Gap of a valence-bond solid of spins 3/2 and 1

An infinite chain repeats the sites A, B, C, D, E, of spins 3/2, 1, 3/2, 3/2, 3/2. H = Σhᵢ has P(5/2) on AB, P(5/2) on BC, P(2) + 2P(3) on CD, P(3) on DE and P(2) + 2P(3) on EA, where P(J) projects two neighbours on total spin J. Bound the bulk gap Δ.

All bounds are rounded outwards (lower ones down, upper ones up). The percentage width comes from the printed bounds, as does the percentage after “at least”, which is rounded down.

The ground state Ω has n = 1, 1, 2, 1, 2 spin-½ singlets on AB, BC, CD, DE, EA, which caps J at 3/2, 3/2, 1, 2, 1, and is unique by the AKLT argument. With x = Sᵢ·Sᵢ₊₁:
AB, BC: J = 1/2, 3/2, 5/2 has x = −5/2, −1, 3/2, so h = (2x + 5)(x + 1)/20
CD, EA: J = 0, 1, 2, 3 has x = −15/4, −11/4, −3/4, 9/4, so h = −(4x + 15)(4x + 11)(4x − 17)/1920
DE: J = 0, 1, 2, 3 has x = −15/4, −11/4, −3/4, 9/4, so h = (4x + 15)(4x + 11)(4x + 3)/5760

Upper bounds. The single mode ΣuᵢSᵢᶻΩ is orthogonal to Ω. Sᵢᶻ raises a bond's total spin J by at most 1, so the bond costs K|uᵢ − uᵢ₊₁|², with K the product of the top J's probability, the mean squared matrix element and the first penalty. Correlations are ⟨SᵢᶻSⱼᶻ⟩ = (Sᵢ+1)(Sⱼ+1)/3 times −n/(n+2) for each bond between.
bond | J: probability | squared element | K | −n/(n+2)
AB | 1/2: 4/9, 3/2: 5/9 | 3/2 → 5/2: 3/10 | 1/6 | −1/3
BC | 1/2: 4/9, 3/2: 5/9 | 3/2 → 5/2: 3/10 | 1/6 | −1/3
CD | 0: 3/8, 1: 5/8 | 1 → 2: 2/3 | 5/12 | −1/2
DE | 0: 1/6, 1: 5/12, 2: 5/12 | 2 → 3: 7/20 | 7/48 | −1/3
EA | 0: 3/8, 1: 5/8 | 1 → 2: 2/3 | 5/12 | −1/2
For uᵢ = (−1)ⁱ a cell has energy 21/4 and squared norm 5887/321, so Δ ≤ 963/3364. Multiplying uᵢ by 0, 3, 0, 2, 2 on A, B, C, D, E changes these to 26/3 and 10138/321, so Δ ≤ 0.275. Optimizing a plane wave that alters Ω's matrix-product tensors on 1, 2, 3, 4 sites (16, 60, 202, 646 parameters, 2 s) gives Δ ≤ 0.275, 0.2481, 0.24706, 0.24694 at a phase per cell of π. On 3 sites, waves with Sᶻ = 0, 1, 2 give 0.24706, 0.24706, 0.612.

On three sites the penalized spins of the two bonds overlap by 6j symbols. The lowest sectors of h₁ + h₂ with several states in which both bonds can be penalized:
sites | total spin | bond spins | overlaps | least nonzero level
ABC | 1 | 5/2 × 5/2 | [[1/10]] | 9/10
ABC | 2 | 5/2 × 5/2 | [[3/10]] | 7/10
ABC | 3 | 5/2 × 5/2 | [[3/5]] | 2/5
BCD | 1 | 5/2 × 2 | [[√5/10]] | 20E² − 40E + 19 = 0, E = (10 − √5)/10
BCD | 2 | 5/2 × 2,3 | [[√35/10,√2/10]] | 100E³ − 400E² + 461E − 126 = 0, E = 0.3958
BCD | 3 | 5/2 × 2,3 | [[2√5/5,√5/5]] | 5E² − 20E + 19 = 0, E = (10 − √5)/5
CDE | 3/2 | 2,3 × 3 | [[√35/20], [1/20]] | 400E³ − 1600E² + 1963E − 728 = 0, E = 0.7023
CDE | 5/2 | 2,3 × 3 | [[√10/5], [1/5]] | 25E³ − 100E² + 113E − 28 = 0, E = 0.3429
CDE | 7/2 | 2,3 × 3 | [[√3/2], [1/2]] | 3/2
EAB has the same least levels as BCD.
DEA has the same least levels as CDE.
Over all sectors, listed or not, the nonzero levels are at least 2/5 on ABC; 0.3957 on BCD and EAB; 0.3429 on CDE and DEA. As H² ≥ Σ(hᵢ + hᵢ₊₁)² − Σhᵢ², and h² is at most its largest weight times h, H² ≥ γH holds with γ, set by CD, equal to 0.3957 + 0.3429 − 2, which is not positive.

Lower bounds. Let εₘ be the least nonzero level of m consecutive terms with open ends. Terms more than 1 apart commute, so their products are ≥ 0, and ‖h‖ ≤ 2. Squaring the block and adding its translates, as Knabe did, then gives Δ ≥ (mεₘ − 2)/(m − 1), which no length below makes positive. Gosset and Mozgunov's weights j(m + 1 − j) on the terms give (28/27)(ε₆ − 3/14) at m = 6. More flexibly, a semidefinite program makes Σᵢⱼhᵢhⱼ/(m − |i − j|) − γΣhᵢ/m + Y⊗1 − 1⊗Y ≥ 0 on the block, where Y acts on the excited states of m − 1 terms, within each total spin. Over all translates Y cancels and only distant products are missing, so H² ≥ γH and Δ ≥ γ.
m | largest matrix | εₘ ≥ | its total spin and sites | Gosset–Mozgunov | unknowns in Y | γ | seconds
2 | 4 | 0.3429 | 5/2, CDE | none | 7 | fails (≈ −0.26) | 0.05
3 | 11 | 0.3192 | 1, CDEA | none | 70 | 0.178 | 0.2
4 | 30 | 0.2909 | 2, BCDEA | none | 687 | 0.2428 | 0.7
5 | 100 | 0.2782 | 2, BCDEAB | none | 6995 | 0.24606 | 54
6 | 336 | 0.2741 | 5/2, ABCDEAB | 0.0620 | – | not run | 1

What mattered at m = 4. Each version of that inequality is limited by a worst block state (uncertified), whose products at distance 0, 1, … add up to about the best γ, in units of its energy. With Y = 0 it has 16, 34, 34, 16% of its energy on successive terms (averaged over degenerate states), whereas Y forces equal shares, on average over where the block starts.
version | % of its energy in the leading parts of h | products by distance | γ
Y = 0 | DE(3): 37, CD(2): 24, EA(2): 24, AB(5/2): 7, the rest: 8 | 1.0075, −1.0135, 0.1003, 0.0010 | 0.0954
no products beyond distance 1 | DE(3): 25, CD(2): 21, EA(2): 21, AB(5/2): 16, the rest: 17 | 1.0116, −0.9791 | 0.0324
full | DE(3): 25, CD(2): 21, EA(2): 21, AB(5/2): 16, the rest: 17 | 1.006, −0.855, 0.090, 0.002 | 0.2428

So 0.24606 ≤ Δ ≤ 0.24694, a width of 0.36% of the upper bound. The bound from the best explicit u above is too high by at least 11%.